Proving the ground-state spin of a Möbius ladder with 4 rungs as the repulsion varies

The eight sites have one orbital each, and the 12 bonds are 1–2–…–8, 1–5, 1–8, 2–6, 3–7 and 4–8. The Hamiltonian is H = −t Σ hᵢⱼ + U Σ nᵢ↑nᵢ↓, where hᵢⱼ = Σσ (c†ᵢσ cⱼσ + h.c.) hops along a bond. Here t = 1, so energies are in units of t.

E(S) is the finite model's lowest energy with eight electrons and total spin S. Which spin is lowest at each point of 1.5 ≤ U ≤ 4?

Lower bounds are rounded down, intervals where the spin is proved are rounded inwards, and those that contain a crossing outwards. Percentages come from the printed intervals.

The one-electron levels are −3, −1 (twice), −0.414 (twice), 1 and 2.414 (twice), so eight free electrons leave an open shell, with two in the two orbitals at −0.414. Values on a grid prove nothing in between, but each E is a minimum of functions linear in U, and so is concave. It therefore lies above the chord through any two lower bounds, between their points, and below the straight line ⟨H(U)⟩ of any one trial state, whose slope is that state's number of doubly occupied sites. The lower bounds below come from verified Cholesky factorizations (the numbers of multiplets are 1764 for S = 0 and 2352 for S = 1; 16 s in all), and the lines from the lowest state at each point, rounded upwards.

U | E(0) ≥ | line above E(0) | E(1) ≥ | line above E(1) | other spins ≥
1.5 | −8.1251 | −10.53 + 1.6034U | −8.2344 | −10.5953 + 1.574U | −6.7550
2.5 | −6.7183 | −9.6472 + 1.1717U | −6.7821 | −10.0855 + 1.3215U | −5.6029
2.9 | −6.2748 | −9.3142 + 1.0482U | −6.2764 | −9.7743 + 1.2063U | −5.1997
3 | −6.1714 | −9.23 + 1.0196U | −6.1572 | −9.6875 + 1.1768U | −5.1042
4 | −5.2783 | −8.3985 + 0.7801U | −5.1246 | −8.7056 + 0.8953U | −4.2604

The lines above E(0) from U = 3 and 4 meet at U ≈ 3.47182, at a height of −5.6901. The nearest rival chord, under E(1), is at −5.6700 there and clears both ends too, so S = 0 on that whole interval. Between U = 2.9 and 3, the chord under E(0) minus the line −9.7743 + 1.2063U above E(1) goes from 0.00123 to −0.0160, which gives S = 1 from 2.9 up to 2.907. Between U = 3 and 2.9, the chord under E(1) minus the line −9.23 + 1.0196U above E(0) goes from 0.0140 to −0.00324, which gives S = 0 from 3 down to 2.919. The points were chosen one at a time, each near the middle of a long stretch that was still open. Using every interval's chords and the lines from its two ends, they decide this much:

point added | proved | share of the range left open
1.5 and 4 | S = 1 on (1.5, 1.75); S = 0 on (3.67, 4) | 77%
3 | S = 1 on (1.5, 1.9); S = 0 on (2.97, 4) | 43%
2.5 | S = 1 on (1.5, 2.82); S = 0 on (2.94, 4) | 4.8%
2.9 | S = 1 on (1.5, 2.907); S = 0 on (2.914, 4) | 0.28%

The triplet and the singlet cross somewhere in 2.907 ≤ U ≤ 2.914. At U = 2.9 their lines' slopes are 1.2063 and 1.0482, so raising U favours the singlet.